The ¹G terms of f¹⁰ with contact repulsion: a test of Hund's first rule by pair counting

Ten spin-½ fermions occupy the 14 states of one l = 3 shell, without spin–orbit coupling. With n_λ the number of pairs of orbital angular momentum λ,
H = 100 n₀ + 27 n₂ + 18 n₄ + 23 n₆,
scaled and rounded from a contact repulsion. Bound E, the lowest of the four ¹G terms, and compare it with the term that Hund's rules pick.

Bounds are rounded outwards (lower ones down, upper ones up), and the distance to Hund's term up. Gaps and percentages come from the printed numbers.

Hund's term ⁵I occurs once and contains the determinant with m = 3, …, −3 up and m = 3, 2, 1 down. That has n₀ = 3/7, n₁ = 30/7, n₂ = 15/7, n₃ = 32/3, n₄ = 27/7, n₅ = 379/21 and n₆ = 39/7, so E(⁵I) ≈ 298.29.

Minimizing ⟨H⟩ over mean n_λ ≥ 0, under conditions that every state obeys, bounds E from below. Of the 45 pairs, spin 0 makes Y = n₁ + n₃ + n₅ = S(S + 1)/2 + 3·10·8/8 = 30 triplets. L = 4 fixes X = 2 n₁ + 6 n₂ + 12 n₃ + 20 n₄ + 30 n₅ + 42 n₆ at 20 + 10·8·12 = 980. So E ≥ 270.0, at n₃ = 110/9, n₄ = 15 and n₅ = 160/9. The squares of the charge and spin multipoles of rank k ≤ 6 can't be negative: G_k = 10 + 2 Σ R_k n_λ ≥ 0 and G′_k = 30 + 2 (Σ_(λ odd) − 3 Σ_(λ even)) R_k n_λ ≥ 0, with the 6j symbol R_k = 7(−1)^λ{3 3 λ; 3 3 k}. The four holes form pairs too. In a channel of w = 2λ + 1 (singlet) or 3(2λ + 1) (triplet) states, reordering the operators counts h_λ = n_λ + w(1 − 2·10/14) ≥ 0 of them, so n₀ ≥ 3/7, n₁ ≥ 27/7, n₂ ≥ 15/7, n₃ ≥ 9, n₄ ≥ 27/7, n₅ ≥ 99/7 and n₆ ≥ 39/7. With v particles unpaired (the seniority), the quasi-spin Casimir gives n₀ = (10 − v)(6 − v)/28. The levels divide into 1 with v = 2 and 3 with v = 4, so n₀ ≤ 8/7.

Each step imposes the violated condition that raises the bound most. Only the closest runners-up are named, and bounds come from the unrounded minima.
1. Imposing n₀ ≥ 3/7 gives E ≥ 305.1, at n₀ = 3/7, n₃ = 740/63, n₄ = 102/7 and n₅ ≈ 18.25. In its place, G′₄ (which was −27) would give 304.3, n₆ ≥ 39/7 would give 297.8 and n₂ ≥ 15/7 would give 289.2.
2. G′₄ = 30 − (198 n₀ − 11 n₁ − 99 n₂ + 11 n₃ + 97 n₄ + 17 n₅ + 9 n₆)/33 is −28.7 there. Imposing G′₄ ≥ 0 gives E ≥ 341.8, at n₀ = 3/7, n₁ = 466/35, n₄ = 398/55, n₅ = 584/35 and n₆ ≈ 7.34. In its place, n₆ ≥ 39/7 would give 333.0, n₂ ≥ 15/7 would give 324.4 and G₂ (which was −23) would give 320.2.
3. Imposing n₃ ≥ 9 gives E ≥ 346.7, at n₀ = 3/7, n₁ = 83/10, n₃ = 9, n₄ = 344/55, n₅ = 127/10 and n₆ ≈ 8.32. In its place, G₃ (which was −16) would give 346.1.
4. Imposing n₂ ≥ 15/7 gives E ≥ 348.2, at n₀ = 3/7, n₁ = 311/70, n₂ = 15/7, n₃ = 9, n₄ = 268/35, n₅ ≈ 16.56 and n₆ = 167/35. In its place, G₆ (which was −4.2) would give 347.5.
5. Imposing n₆ ≥ 39/7 gives E ≥ 352.2, at n₀ = 3/7, n₁ = 5/14, n₂ = 15/7, n₃ = 49/3, n₄ = 48/7, n₅ = 559/42 and n₆ = 39/7. In its place, G₂ (which was −1.6) would give 350.4.
6. Imposing n₁ ≥ 27/7 gains nothing, but moves the minimum to n₀ = 3/7, n₁ = 27/7, n₂ = 15/7, n₃ = 98/9, n₄ = 48/7, n₅ = 961/63 and n₆ = 39/7.
7. G₂ = 10 + (60 n₀ + 45 n₁ + 19 n₂ − 10 n₃ − 30 n₄ − 25 n₅ + 25 n₆)/30 is −5/9 there. Imposing G₂ ≥ 0 gains nothing, but moves the minimum to n₀ = 3/7, n₁ = 59/14, n₂ = 15/7, n₃ = 31/3, n₄ = 48/7, n₅ = 649/42 and n₆ = 39/7.
Now all 19 hold. The linear program's multipliers give a certificate, in which no term after the first is negative in this sector. Using Σ n_λ = 45,
H = 2466/7 + 82 h₀ + 9 h₂ + 5 h₆ − 18 (Y − 30) ≥ 2466/7.

The best ¹G vector in 28 determinants, with n_λ ≈ 0.43, 4.32, 2.54, 10.68, 5.80, 15.00, 6.24, gives E ≤ 359.2. Its excess of 7.0 over 352.2 comes from the certificate's terms (multiplier times value in the unrounded state), led by 9·0.394 for h₂ (51%) and 5·0.666 for h₆ (48%). The other 1% is rounding. The linear program (3 ms) leaves a gap of 11% of 61.0, that vector's distance to ⁵I. For O cubic in the fermion operators, O†O + OO† ≥ 0 has no three-body part. These T1 and T2 conditions (0.1 s) raise the bound to 353.7 (gap 9.0%).
So 55.4 ≤ E − E(⁵I) ≤ 61.0, with the lower bound from the run with T1 and T2, whose own certificate isn't printed. The ¹G terms obey Hund's first rule, as is proved from step 1 on.

Lower and upper bounds on the lowest term of each of these types, measured from ⁵I:
term | how many | linear program | + T1, T2 | at most
¹S | 2 | 53.9 | 53.9 | 72.8
¹D | 4 | 53.9 | 54.2 | 55.5
¹F | 1 | 53.9 | 54.7 | 63.3
¹G | 4 | 53.9 | 55.4 | 61.0
¹H | 2 | 53.9 | 56.3 | 64.2
¹I | 3 | 54.6 | 57.4 | 59.7
¹K | 1 | 56.2 | 58.7 | 64.2
¹L | 2 | 58.0 | 60.3 | 62.1
¹N | 1 | 66.7 | 66.7 | 66.9